Certified correlations of the spin-(½, 1) Heisenberg comb

Each cell n ∈ ℤ has spins aₙ and bₙ of lengths ½ and 1 (ħ = 1), and

H = Σₙ [aₙ·aₙ₊₁ + aₙ·bₙ].

Bound the mean of O = bₙ·aₙ₊₂, averaged over n, in every ground state, and then other correlations.

Bounds are rounded outwards (lower ones down, upper ones up). Widths come from the printed bounds.

The spectrum of O runs from −1 to 0.5. A matrix-product state of bond dimension χ = 48 has energy at most U = −1.1344 per cell. A ground state of H is a trial state for H + tΣₙO, so if that operator's energy is at least L(t), then t⟨O⟩ ≥ L(t) − U.

For t = 0.25, that operator is the sum of the translates of

K = 0.5 a₂·a₃ + 0.5 a₃·a₄ + 0.1 a₂·b₂ + 0.9 a₃·b₃ + 0.3 b₁·a₃ − 0.05 b₂·a₄.

The lowest sectors of K begin at −1.2503 for total spin 3/2, −1.243 for 5/2 and −1.173 for 7/2. So ⟨O⟩ ≥ (−1.251 + 1.1344)/0.25 ≥ −0.467.

For t = −0.25, take

K = 0.65 a₁·a₂ + 0.35 a₂·a₃ + 0.5 a₁·b₁ + 0.5 a₂·b₂ − 0.25 b₁·a₃.

The sectors of K begin at −1.170 for total spin ½, −1.1805 for 3/2, −0.741 for 5/2 and 0.625 for 7/2. So ⟨O⟩ ≤ (−1.181 + 1.1344)/(−0.25) ≤ 0.187.

Averaged over translations, any state's density matrix on the consecutive sites a₁, b₁, a₂, b₂, a₃, b₃, a₄, b₄, a₅ (written a₁…a₅) has equal marginals on its first and last seven spins. Minimizing the energy over all such matrices, at round values of t picked with hindsight from the optimization below, gives:

t | L(t) | ⟨O⟩
−0.2 | −1.1193 | ≤ −0.075
−0.1 | −1.1172 | ≤ −0.172
−0.05 | −1.1276 | ≤ −0.136
0.05 | −1.1553 | ≥ −0.418
0.1 | −1.1719 | ≥ −0.375
0.2 | −1.2098 | ≥ −0.377

With t optimized for each side, and shown rounded, the interval closes as follows. Each row rests on separate certificates, which are not printed. Widths are fractions of the operator's spectral range.

best cluster tried of each length, by L(0) | L(0) | best t (lower, upper) | ⟨O⟩ | width | time
a₁…a₃ | −1.171 | 0.88, −0.091 | −0.953 to −0.046 | 60% | 0.1 s
b₁…a₄ | −1.151 | 0.254, −0.1017 | −0.457 to −0.110 | 23% | 0.2 s
a₁…a₄ | −1.146 | 0.194, −0.094 | −0.435 to −0.163 | 18% | 0.2 s
a₁…b₄ | −1.146 | 0.194, −0.102 | −0.435 to −0.168 | 18% | 0.7 s
a₁…a₅ | −1.1405 | 0.136, −0.0995 | −0.371 to −0.172 | 13% | 6 s

Without any U, a₁…a₅ allows −1 to 0.5; with U = −0.74999 (χ = 1), −0.863 to 0.5; with U = −1.105 (χ = 2), −0.493 to 0.056; with U = −1.1263 (χ = 4), −0.417 to −0.098; with U = −1.133 (χ = 8), −0.381 to −0.158.

The same method bounds other means. The last two columns, from the density matrix that gives L(0) and from the trial state, are uncertified.

operator | spectral range | proved on a₁…a₅ | width | at L(0) | trial state
aₙ·aₙ₊₁ | 1 | −0.270 to −0.182 | 8.8% | −0.227 | −0.218
aₙ·bₙ | 1.5 | −0.952 to −0.864 | 5.9% | −0.913 | −0.916
bₙ·aₙ₊₁ | 1.5 | 0.346 to 0.431 | 5.7% | 0.393 | 0.372
bₙ·bₙ₊₁ | 3 | −1.197 to −0.992 | 6.8% | −1.121 | −1.048
bₙ·aₙ₊₂ | 1.5 | −0.371 to −0.172 | 13% | −0.278 | −0.230
aₙ·aₙ₊₂ | 1 | 0.064 to 0.159 | 9.5% | 0.114 | 0.093
bₙ·bₙ₊₂ | 3 | 0.466 to 0.794 | 11% | 0.675 | 0.584
bₙ·aₙ₊₃ | 1.5 | 0.096 to 0.379 | 19% | 0.300 | 0.174
aₙ·aₙ₊₃ | 1 | −0.173 to −0.025 | 15% | −0.119 | −0.063

These averages over n have consequences. The spins aₙ and bₙ are entangled for at least some n, as −0.864 < −0.5, the limit for separable states.